The ground-state spin of spins 2 on a pentagonal cupola

All 15 sites have spin s = 2. H = Σ J Sᵢ·Sⱼ over 25 bonds:
J = 1 on the path 1–2–…–10, the path 11–12–…–15, 1–10, 1–11, 2–11, 3–12, 4–12, 5–13, 6–13, 7–14, 8–14, 9–15, 10–15, 11–15
Without diagonalizing, which total spin from 0 to 30 has the least energy E(S)? M is the total Sᶻ.

Bounds are rounded outwards (lower ones down, upper ones up). Differences and the percentage come from the printed bounds.

Lieb–Mattis fails on the loop 1–2–11–1, with its 3 antiferromagnetic bonds. A best collinear state turns 2, 4, 6, 8, 10, 11, 13 down and frustrates 2–11, 3–12, 6–13, 7–14, 9–15, 14–15, for an energy −100 + 2×24 = −52 and |M| = 2. A matrix-product state certifies E(0) ≤ −78.686. Any sector with a lower bound above that is out.

Split H − 4M into solvable pieces, whose minima add up to a lower bound. S(A) sums the spins on the sites A, and a ⊗ b → c gives the sizes of two spins and of their sum. M′ is a piece's own M:
  S₁·S₁₀ − 2M′ is least at 2 ⊗ 2 → 1: −5 − 2×1 = −7; likewise S₂·S₃, S₄·S₅, S₆·S₇ and S₈·S₉
  S₁₁·S₁₂ − M′ is least at 2 ⊗ 2 → 0: −6 − 1×0 = −6; likewise S₁₁·S₁₅, S₁₂·S₁₃, S₁₃·S₁₄ and S₁₄·S₁₅
  0.5 S(1,2,11)² − 2M′ is least at spin 1: 0.5×2 − 2×1 = −1; likewise S(3,4,12)², S(5,6,13)², S(7,8,14)² and S(9,10,15)²
The pieces' fields total 2×2 = 4 on 1…10; 2 + 2×1 = 4 on 11…15. Subtract the squares' s(s+1) terms, 45. The sum is −5×7 − 5×6 − 5×1 − 45 = −115, so at M = S, E(S) ≥ −115 + 4S. That reaches −78.686 at S ≈ 9.08, and excludes S ≥ 10.

A moment bound minimizes ⟨H⟩ requiring only ⟨O†O⟩ ≥ 0 for spin polynomials O of a given degree (at degree 3, scalars and vectors on connected sites), and that S² acts as S(S+1) in the moments used. Optimality adds two facts about a sector's lowest state: ⟨[H, Sᵢ·Sⱼ×Sₖ]⟩ = 0, and ⟨[O, [H, O]]⟩ ≥ 0 for O = Σ c Sᵢ·Sⱼ. Certified bounds on E(S) (costs are for S = 0), with a dash where one wasn't run:
S | multiplets | degree 1 (14 moments, <0.1 s) ≥ | degree 2 (609, 1 s) ≥ | + optimality (609, 1 s) ≥ | + degree 3 (2494, 10 s) ≥ | trial ≤
0 | 3.5×10⁷ | −99.271 | −81.574 | −81.087 | −79.732 | −78.686
1 | 1.0×10⁸ | −98.914 | −81.243 | −80.733 | −79.431 | −78.154
2 | 1.6×10⁸ | −98.201 | −80.524 | −79.991 | −78.752 | −77.192
3 | 2.0×10⁸ | −97.131 | −79.417 | −78.860 | −77.678 | –
4 | 2.3×10⁸ | −95.704 | −77.922 | – | – | –
5 | 2.4×10⁸ | −93.921 | −76.043 | – | – | –
6 | 2.3×10⁸ | −91.781 | −73.783 | – | – | –
7 | 2.2×10⁸ | −89.284 | −71.139 | – | – | –
8 | 1.9×10⁸ | −86.430 | −68.107 | – | – | –
9 | 1.6×10⁸ | −83.220 | −64.685 | – | – | –
The spins not listed are already excluded.

Degree 1 removes none; degree 2 removes S = 4 to 9; optimality removes none; degree 3 removes S = 3. E(0) is enclosed to 1.046 (1.3% of 78.686). The bounds don't decide among S = 0, 1 and 2. The trial energy for S = 1 is 0.532 above that for 0, and E(1) is enclosed to 1.277.

Uncertified, symmetrized ⟨Sᵢ·Sⱼ⟩ at S = 0 in the last relaxation (trial state in brackets), for one bond of each symmetry class: −2.38 (−2.34) on 1–2, −4.99 (−4.95) on 1–10, −2.40 (−2.37) on 1–11, −3.78 (−3.71) on 11–12.